⁶⁴Cu in the p3/2–f5/2–p1/2 shell model with pairing and quadrupole forces, spin 2

⁶⁴Cu is modelled as one proton and seven neutrons outside an inert ⁵⁶Ni core, in the finite basis of the orbits 1p3/2, 0f5/2 and 1p1/2 at ε = 0, 0.8 and 1.1 MeV. They interact only through isovector pairing of time-reversed states, with G = 0.2 MeV (so that a J = 0 pair in one orbit gains (j + ½)G), and the force −0.05 MeV·(r₁r₂/b²)² P₂(cos θ₁₂) between distinct nucleons, for oscillator orbitals of length b. Bound E, the lowest of the 252 levels with spin I = 2.

After allowing for any numerical error, bounds are rounded outwards (lower ones down, upper ones up). Gaps come from the printed numbers, and each set of other percentages is rounded to sum to 100%, counting any unlisted rest.

Diagonal elements of the interaction V, in MeV:
p3/2–p3/2, J = 0…3: −0.60, −0.04, 0.12, −0.04
p3/2–f5/2, J = 1…4: −0.17, 0.05, 0.10, −0.07 (T = 0) and −0.15, −0.004, 0.15, −0.04 (T = 1)
p3/2–p1/2, J = 1, 2: −0.20, −0.04 (T = 0) and 0.20, 0.04 (T = 1)
f5/2–f5/2, J = 0…5: −0.83, −0.15, −0.02, 0.10, 0.12, −0.08
f5/2–p1/2, J = 2, 3: 0.03, −0.14 (T = 0) and −0.03, 0.14 (T = 1)
p1/2–p1/2, J = 0, 1: −0.20, 0
Between J = 0 pairs in p3/2, f5/2, p1/2, V ≈ [−0.60, −0.54, −0.57; −0.54, −0.83, −0.59; −0.57, −0.59, −0.20].

Average over all determinants of protons (p3/2)¹, neutrons (p3/2)⁴ (f5/2)³. Pair counts times means of the unrounded V, isospin 0 then 1, are 2.5·(−0.041) + 7.5·0.001 for p3/2–p3/2, 1.5·(−0.010) + 13.5·0.010 for p3/2–f5/2 and 3·0.006 for f5/2–f5/2. With Σε = 2.4, this centroid, taken without regard to spin, is 2.44.

H is the sum over 28 pairs of V + (ε₁ + ε₂)/7, whose lowest eigenvalues, with their (J, T), are at least −1.546 (0, 1), −0.356 (1, 0), −0.302 (1, 0) and −0.213 (2, 0). So E ≥ 28·(−1.546) ≥ −43.29. By Yang's bound one pair state holds at most 8·18/(2·24) = 3 pairs, so filling the multiplets gives E ≥ 9·(−1.546) + 9·(−0.356) + 9·(−0.302) + 1·(−0.213) ≥ −20.05.

Minimizing ⟨H⟩ over two-body density matrices that obey necessary conditions gives a lower bound. Coupled to good angular momentum, the matrix has 63 entries, with ⟨I²⟩ = 6 (which fixes the spin only on average) and ⟨T²⟩ ≥ 12. D, Q and G require ⟨O†O⟩ ≥ 0 for O = aa, a†a† and a†a, and T1 and T2 require ⟨O†O + OO†⟩ ≥ 0 for a†a†a† and a†a†a, in blocks labelled by the rank and isospin of O. Where a row's optimum clearly violates a block not yet imposed, one is named. The last row gives up isospin averaging, to fix exactly Z = 1 valence proton.
conditions | blocks, largest size | E ≥ | gap | violated eigenvalue | time
D | 10, 5 | −24.52 | 2185% | G(1, 0): −2.7 | 20 ms
DQ | 20, 5 | −24.52 | 2185% | G(1, 0): −2.7 | 30 ms
DG | 22, 8 | −1.84 | 263% | T2(7/2, 1/2): −0.15 | 40 ms
DQG | 32, 8 | −1.84 | 263% | T2(7/2, 1/2): −0.15 | 50 ms
+T1 | 45, 22 | −1.81 | 260% | T2(5/2, 1/2): −0.14 | 0.1 s
+T2 | 60, 66 | −0.56 | 154% | – | 0.8 s
+sharp Z | 64, 130 | 0.41 | 72% | – | 21 s
From above, diagonalization (1,039 states, 40 ms) gives 1.26. So 0.41 ≤ E ≤ 1.26 MeV, with the lower bound from the +sharp Z row, whose own certificate isn't printed. Gaps to that upper bound are shares of 1.18 MeV, the trial state's gain below the centroid.

In the trial state, the DQG certificate's squares make up its gap of 3.10 MeV (G 66%, D 34%). Of its 12 G blocks, these matter most. Listed, from unrounded values, are the lowest eigenvalue at the DQ optimum, the MeV lost if the block is dropped, its squares' value in the trial state, and the main transitions in its leading square (where that is well determined).
block | eigenvalue | loss | value | transitions
(1, 0) | −2.74 | 2.1 | 0.48 | 53% f5/2→p3/2, 38% p1/2→p1/2, 7% p3/2→p3/2
(3, 0) | −1.65 | 0.99 | 0.63 | 66% f5/2→f5/2, 10% p3/2→p3/2, 8% p1/2→f5/2
(2, 0) | −2.13 | 0.54 | 0.36 | 67% f5/2→p3/2, 13% f5/2→f5/2, 7% p3/2→f5/2
(4, 0) | −0.75 | 0.24 | 0.24 | 68% f5/2→p3/2, 32% p3/2→f5/2
(5, 0) | −0.30 | 0.21 | 0.21 | 100% f5/2→f5/2
(0, 0) | 1.18 | 0.16 | 0.13 | –

The orbits' occupations (uncertified), and the number of pairs in the fullest J = 0 isotriplet:
optimum | p3/2 | f5/2 | p1/2 | pairs
DQ | 3.20 | 2.97 | 1.83 | 17.89
DQG | 3.18 | 4.02 | 0.79 | 2.57
+T1 | 3.13 | 3.97 | 0.89 | 2.59
+T2 | 4.13 | 3.36 | 0.51 | 2.13
diagonalization | 4.47 | 3.16 | 0.37 | 1.33

With ⟨H⟩ ≤ 1.27 (just above the upper bound) added, the last rung proves that the lowest state has, on average, 2.61 to 5.01 nucleons in p3/2, 1.89 to 4.89 in f5/2 and 0.00 to 1.71 in p1/2.